Randomly cut springs in a harmonic strained honeycomb lattice: the zero-point energy

Atoms of mass 1 on the infinite strained honeycomb lattice (zigzag chains, joined by vertical bonds) have one displacement x each. A site has 2 zigzag bonds and 1 vertical bond. A bond costs ½K(x_i − x_j)², with K = 1 (zigzag) and 2 (vertical). Independently, with probability 1/2, each vertical bond is removed.
Bound the quantum ground-state energy per atom, e, with ħ = 1.

Bounds and ranges, including those in percent, are rounded outwards (lower ends down, upper ends up). Gaps and other percentages come from the printed bounds.

Let ξ = 1 or 0 be the factor on a vertical bond's stiffness, so that ξ_k = ⟨ξᵏ⟩ = 1/2 for every k ≥ 1. With D the force-constant matrix in mass-weighted coordinates, e = ½ tr √D per atom. This is 0.937365 to 0.937408 if every ξ = 1, and 0.636401 to 0.636734 if every ξ = 0. It is jointly concave in the ξ's and, as a trace norm, jointly convex in their square roots. By Jensen's inequality, the uniform crystal with ξ = 1/2 gives e ≤ 0.8179, and that with ξ = 1/4 = ⟨√ξ⟩² gives e ≥ 0.7427. Raising one ξ lowers D^(−1/2), and with it the slope of e in any other, so e is also concave in the probability. Two pure domains thus give e ≥ 1/2 × 0.937365 + 1/2 × 0.636401 ≥ 0.7868.

At most μ₀ = 1 mode per atom can have ω > 0. The moments μ_k = tr Dᵏ per atom are sums over closed walks on the springs. Staying on one has the weight K(1/m_i + 1/m_j), and stepping to another at the same atom ±K/m. Using one vertical bond j times brings a factor ξ_j:
μ₁ = 2 + 2ξ₁ = 3
μ₂ = 6 + 8ξ₁ + 8ξ₂ = 14
μ₃ = 20 + 36ξ₁ + 48ξ₂ + 32ξ₃ = 78
μ₄ = 70 + 160ξ₁ + 256ξ₂ + 16ξ₁² + 256ξ₃ + 128ξ₄ = 474

Now 2e sums ω over the modes, and μ_k sums ω²ᵏ. By Hölder's inequality, e ≤ ½√(μ₀μ₁) ≤ 0.8661 and e ≥ ½√(μ₁³/μ₂) ≥ 0.6943. Polynomials that are nonnegative for ω ≥ 0 and have no odd power beyond ω, summed over the modes, do better:
(ω − 1)²(ω − 2.5)²(ω² + 7ω + 14.75) = ω⁶ − 17ω⁴ + 138.1875ω² − 214.375ω + 92.1875 ≥ 0, so 428.75e ≤ 92.1875μ₀ + 138.1875μ₁ − 17μ₂ + μ₃, or e ≤ 0.8088.
ω(ω − 1.5)²(ω − 2.5)²(316ω³ + 2528ω² + 7201ω + 7680) = 316ω⁸ − 5597ω⁶ + 36387.25ω⁴ − 129135.9375ω² + 108000ω ≥ 0, so 216000e ≥ 129135.9375μ₁ − 36387.25μ₂ + 5597μ₃ − 316μ₄, or e ≥ 0.7628.

Such polynomials with n double roots need the moments up to μ_2n, and the best roots are Gauss nodes. The moments are exact, from an expansion in the fluctuations of ξ with the listed number of terms.
n | μ_2n/μ_(2n−1) | terms | e ≥ | e ≤ | gap/upper bound | seconds from n − 1 to n
2 | 6.08 | 20 | 0.763 | 0.808 | 5.6% | 0.002
3 | 6.54 | 61 | 0.7778 | 0.7974 | 2.5% | 0.002
4 | 6.74 | 159 | 0.7842 | 0.7947 | 1.3% | 0.003
5 | 6.86 | 418 | 0.7875 | 0.7934 | 0.74% | 0.005
6 | 6.95 | 1016 | 0.7890 | 0.7929 | 0.49% | 0.005
8 | 7.08 | 6006 | 0.79050 | 0.79236 | 0.23% | 0.02
10 | 7.18 | 34060 | 0.79115 | 0.79217 | 0.13% | 0.09
12 | 7.25 | 188653 | 0.79146 | 0.79208 | 0.078% | 0.6
14 | 7.31 | 1028542 | 0.79163 | 0.79204 | 0.052% | 5
15 | 7.33 | 2409088 | 0.79168 | 0.79202 | 0.043% | 18
In all, 0.79168 ≤ e ≤ 0.79202.

The random mixture lies 0.58% to 0.66% above two pure domains. At other probabilities, with n = 14:
probability | μ₁ | μ₂ | e ≥ | e ≤ | excess over domains
0.1 | 3.8 | 20.4 | 0.908607 | 0.908829 | 0.13% to 0.18%
0.25 | 3.5 | 18 | 0.865240 | 0.865510 | 0.34% to 0.40%
0.75 | 2.5 | 10 | 0.71570 | 0.71641 | 0.5% to 0.7%
0.9 | 2.2 | 7.6 | 0.66838 | 0.66947 | 0.2% to 0.5%